Building a superpotential for a sum of two powers, one function at a time

In the continuum in three dimensions, H = −∇² + V(r) (ħ = 1, mass ½), with V(r) = r^(2/3) − 15/r^(2/3). Bound the lowest level E with ℓ = 0 and with ℓ = 1 by factorizing H. Errors are relative to the kinetic energy.

Bounds are rounded outwards (lower ones down, upper ones up). Errors come from the printed numbers, unless stated otherwise.

For ℓ = 0 and any φ(r), let A = d/dr − 1/r + φ. On reduced radial functions H = A†A + L, where L = V + φ′ + 2φ/r − φ², so E ≥ inf L (Barta), as A†A ≥ 0. If the solution of Au = 0 has a finite norm and energy, it gives the upper bound ⟨L⟩. Maximizing inf L is a convex problem. Of 29 candidate terms, each step adds the one that does best and can be rounded and proved in interval arithmetic, with near ties going to the shorter formula. A few of the others, picked by rank, are compared with it, using unrounded and uncertified optima. The tables give each step's bounds, L at a few radii, and the time to round and prove the lower bound. Errors are measured from the middle of the node count's interval.

1. Alone, a constant leaves an error of 18%. Using 1/(1 + r) instead would make it 2.4 times as large, and using e^(−r) instead would make it 2.8 times as large. With φ = 3.4, L = 6.8/r − 15/r^(2/3) − 11.56 + r^(2/3) ≥ −22, tightest at r ≈ 0.30. Here u = r exp(−3.4r).
2. Adding 1/(0.2 + r) removes 93% of the error. That gain would be 89% as large with r/√(0.25 + r²), 78% with r e^(−r²) and under 1% with 1/r. With φ = 4.04 − 0.453/(0.2 + r), L = 8.08/r − 15/r^(2/3) − 16.3216 + r^(2/3) − 0.906/(r(0.2 + r)) + 3.66024/(0.2 + r) + 0.247791/(0.2 + r)² ≥ −20.21, tightest at r ≈ 0.45. Here u = r (0.2 + r)^(0.453) exp(−4.04r).
3. Adding e^(−5r) removes 73% of the error. That gain would be 95% as large with r/(0.25 + r²), 42% with r/√(1 + r²) and under 1% with 1/r. With φ = 4.28 − 0.651/(0.2 + r) + 0.686e^(−5r), L = 8.56/r − 15/r^(2/3) − 18.3184 + r^(2/3) − 1.302/(r(0.2 + r)) + 5.57256/(0.2 + r) + 0.227199/(0.2 + r)² + 1.372e^(−5r)/r − 9.30216e^(−5r) + 0.893172e^(−5r)/(0.2 + r) − 0.470596e^(−10r) ≥ −20.116, tightest at r ≈ 0.10, 0.33 and 0.72.
4. Adding r/(0.01 + r²) removes 41% of the error. That gain would be 49% as large with r e^(−4r²). With φ = 4.27 − 0.663/(0.2 + r) + 0.6e^(−5r) + 0.01584r/(0.01 + r²), φ′ = 0.663/(0.2 + r)² − 3e^(−5r) − 1.584(1 + 10r)(10r − 1)/(1 + 100r²)² and L ≥ −20.102, tightest at r ≈ 0.063, 0.29 and 0.68.

A validated node count gives −20.081703 < E < −20.081702, with a kinetic energy near 10.6.
step | lower | error | upper | error | L(0.06) | L(0.21) | L(0.4) | L(0.68) | L(1) | time
1 | −22 | 18% | −19.93 | 1.4% | 4.1 | −21.3 | −21.6 | −20.2 | −18.8 | 10 ms
2 | −20.21 | 1.2% | −20.0804 | 0.012% | −19.71 | −20.07 | −20.20 | −20.10 | −19.77 | 50 ms
3 | −20.116 | 0.32% | −20.08133 | 0.0035% | −19.702 | −20.103 | −20.114 | −20.114 | −20.090 | 0.1 s
4 | −20.102 | 0.19% | −20.08158 | 0.0012% | −20.098 | −20.094 | −20.098 | −20.101 | −20.068 | 0.2 s

Refitting without one term multiplies the final unrounded error by 73 (a constant), 15 (1/(0.2 + r)), 4.5 (e^(−5r)) and 1.8 (r/(0.01 + r²)). At step 4 the dual optimum (uncertified), the lowest-energy distribution that these terms can't rule out, puts probabilities 0.042, 0.567 and 0.391 at r ≈ 0.0627, 0.283 and 0.685. Its ⟨r⟩ ≈ 0.431 and ⟨V⟩ ≈ −30.7 compare with the true 0.441 and −30.7.

For ℓ = 1, L = V + φ′ + 4φ/r − φ².

1. Alone, a constant leaves an error of 9.6%. Using 1/(5 + r) instead would make it 1.8 times as large, and using e^(−0.2r) instead would make it 1.9 times as large. With φ = 2.5, L = 10/r − 15/r^(2/3) − 6.25 + r^(2/3) ≥ −10.31, tightest at r ≈ 0.85. Here u = r² exp(−2.5r).
2. Adding 1/(1 + r) removes 96% of the error. That gain would be 97% as large with e^(−r). With φ = 3.35 − 1.783/(1 + r), L = 13.4/r − 15/r^(2/3) − 11.2225 + r^(2/3) − 7.132/(r(1 + r)) + 11.9461/(1 + r) − 1.396089/(1 + r)² ≥ −9.774, tightest at r ≈ 0.56 and 1.4. Here u = r² (1 + r)^(1.783) exp(−3.35r).
3. Adding r/√(0.04 + r²) removes 70% of the error. That gain would be 94% as large with r/(0.25 + r²). With φ = 2.77 − 1.7/(1 + r) + 0.5392r/√(0.04 + r²), L = 11.08/r − 15/r^(2/3) − 7.6729 + r^(2/3) + 2.696/√(0.04 + r²) − 2.987168r/√(0.04 + r²) − 6.8/(r(1 + r)) + 9.418/(1 + r) − 0.29073664r²/(0.04 + r²) + 1.83328r/((1 + r)√(0.04 + r²)) − 1.19/(1 + r)² − 0.5392r²/(0.04 + r²)^(3/2) ≥ −9.7571, tightest at r ≈ 0.50 and 1.1.

A validated node count gives −9.7498493 < E < −9.7498492, with a kinetic energy near 5.86.
step | lower | error | upper | error | L(0.2) | L(0.59) | L(0.95) | L(1.4) | L(2) | time
1 | −10.31 | 9.6% | −9.695 | 0.94% | 0.23 | −9.92 | −10.28 | −9.84 | −9.11 | 9 ms
2 | −9.774 | 0.41% | −9.74945 | 0.0068% | −8.472 | −9.772 | −9.764 | −9.773 | −9.746 | 50 ms
3 | −9.7571 | 0.12% | −9.749785 | 0.0011% | −9.7013 | −9.7559 | −9.7554 | −9.7525 | −9.6976 | 0.1 s

At step 3 the dual optimum (uncertified), the lowest-energy distribution that these terms can't rule out, puts probabilities 0.003, 0.279 and 0.718 at r ≈ 0.131, 0.481 and 1.19. Its ⟨r⟩ ≈ 0.989 and ⟨V⟩ ≈ −15.6 compare with the true 1.00 and −15.6.

These factorizations alone put the excitation energy between 10.324 and 10.353.